Driven two-photon Jaynes–Cummings model with a Stark term: lowest level of a sector

A doublet (σz = ±1, σ₊ = σ₋† = |↑⟩⟨↓|) couples to an untruncated oscillator a. In units of a's quantum,
H = a†a + 1.5σz + 0.25σz a†a + 0.25(a²σ₊ + a†²σ₋) + 0.5(σ₊ + σ₋).
Enclose the lowest energy E among the states that H connects to |1,↓⟩ (one quantum).

Bounds and percentage ranges are rounded outwards (lower ends down, upper ends up). Gaps, misses and percentage errors come from the printed numbers.

a²σ₊ annihilates |1,↓⟩, and σ₊ and a†²σ₋ alternately generate |1,↓⟩, |1,↑⟩, |3,↓⟩, |3,↑⟩, |5,↓⟩, …. In this chain d(n) = ⟨n|H|n⟩ and β(n) = ⟨n−1|H|n⟩², counting sites from 0.
|2j+1,↓⟩: d(2j) = (2j+1) − 1.5 − 0.25(2j+1) = 1.5j − 0.75, β(2j) = 0.0625(2j+1)(2j).
|2j+1,↑⟩: d(2j+1) = (2j+1) + 1.5 + 0.25(2j+1) = 2.5j + 2.75, β(2j+1) = 0.25.
Thus d = −0.75, 2.75, 0.75, 5.25, 2.25, 7.75, 3.75, 10.25, … and β = 0, 0.25, 0.375, 0.25, 1.25, 0.25, 2.625, 0.25, ….

For any weight q > 0, a link can lower the energy by at most qψ(n)² + (β/q)ψ(n−1)², by a completed square. So H ≥ diag R, with R(n) = d(n) − q(n) − β(n+1)/q(n+1) and q(0) = 0. The weights q(2j) = 0.2(2j+1) and q(2j+1) = 2.5 give, for n ≥ 1,
R(2j) = 1.5j − 0.75 − 0.2(2j+1) − 0.1 = 1.1j − 1.05,
R(2j+1) = 2.5j + 2.75 − 2.5 − 0.3125(2j+2) = 1.875j − 0.375.
So R = −0.85, −0.375, 0.05, 1.5, 1.15, … and E ≥ R(0) = −0.85.

Now keep sites 0 to 3 exact. For the tail, q(2j) = 0.5(2j+1) and q(2j+1) = 5 give, for n ≥ 1,
R(2j) = 1.5j − 0.75 − 0.5(2j+1) − 0.05 = 0.5j − 1.3,
R(2j+1) = 2.5j + 2.75 − 5 − 0.125(2j+2) = 2.25j − 2.5.
Beyond site 3, R(n) ≥ R(4) = −0.3 ≥ x = −0.8252, so there the pivots of H − x, eliminated inwards by p(n) = d(n) − x − β(n+1)/p(n+1), are at least q(n). From q(4) = 2.5, rounding down:
p(3): 6.0752 − 1.25/2.5 → 5.5752
p(2): 1.5752 − 0.25/5.5752 → 1.5303
p(1): 3.5752 − 0.375/1.5303 → 3.3301
p(0): 0.0752 − 0.25/3.3301 → 0.0001
All are positive, so E ≥ −0.8252. The state ψ = (100, −15, 6) has Σψ² = 10261 and Σdψ² = −7500 + 618.75 + 27 = −6854.25, and the links subtract 2(1500√0.25 + 90√0.375) ≥ 1610.2, so ⟨H⟩ ≤ (−6854.25 − 1610.2)/10261 ≤ −0.8249.

The coupling lowers the level by S = d(0) − E ≈ 0.0751. Each row is a separate certificate, whose pivots keep more digits than the worked ones.
last site kept | lower (pivots) | upper (chain cut there) | gap/S | time
1 | −0.8252 | −0.8200 | 0.069 | 3 ms
2 | −0.82510 | −0.82492 | 0.0024 | 4 ms
3 | −0.825075 | −0.825061 | 1.9e-4 | 4 ms
4 | −0.82507235 | −0.82507215 | 2.7e-6 | 2 ms
5 | −0.825072277 | −0.825072266 | 1.5e-7 | 3 ms

The bound −0.85 misses by 33% of S, of which 55% is ⟨R⟩ − R(0) and 45% the dropped squares. Uncertified, ⟨a†a⟩ ≈ 1.01 and ⟨σz⟩ ≈ −0.956.

Second-order perturbation theory about site 0 gives −0.75 − 0.25/3.5 ≈ −0.821428571, which is too high by 4.9% of S. Fourth order adds (0.25/3.5²)(0.25/3.5 − 0.375/1.5) ≈ −0.003644315, and the sum, −0.825072886, is too low by 8.1e-4% to 8.3e-4% of S.

With the couplings scaled by λ, new round weights, and the miss and S taken from each row's upper bound:
λ | bound from the least R | E | its miss/S
0.25 | −0.75625 | [−0.75448, −0.75447] | 40%
0.5 | −0.77500 | [−0.76809, −0.76808] | 38%
1.5 | −0.9750 | [−0.9291, −0.9290] | 26%
2 | −1.1500 | [−1.0921, −1.0920] | 17%
3 | −1.875 | [−1.650, −1.649] | 25%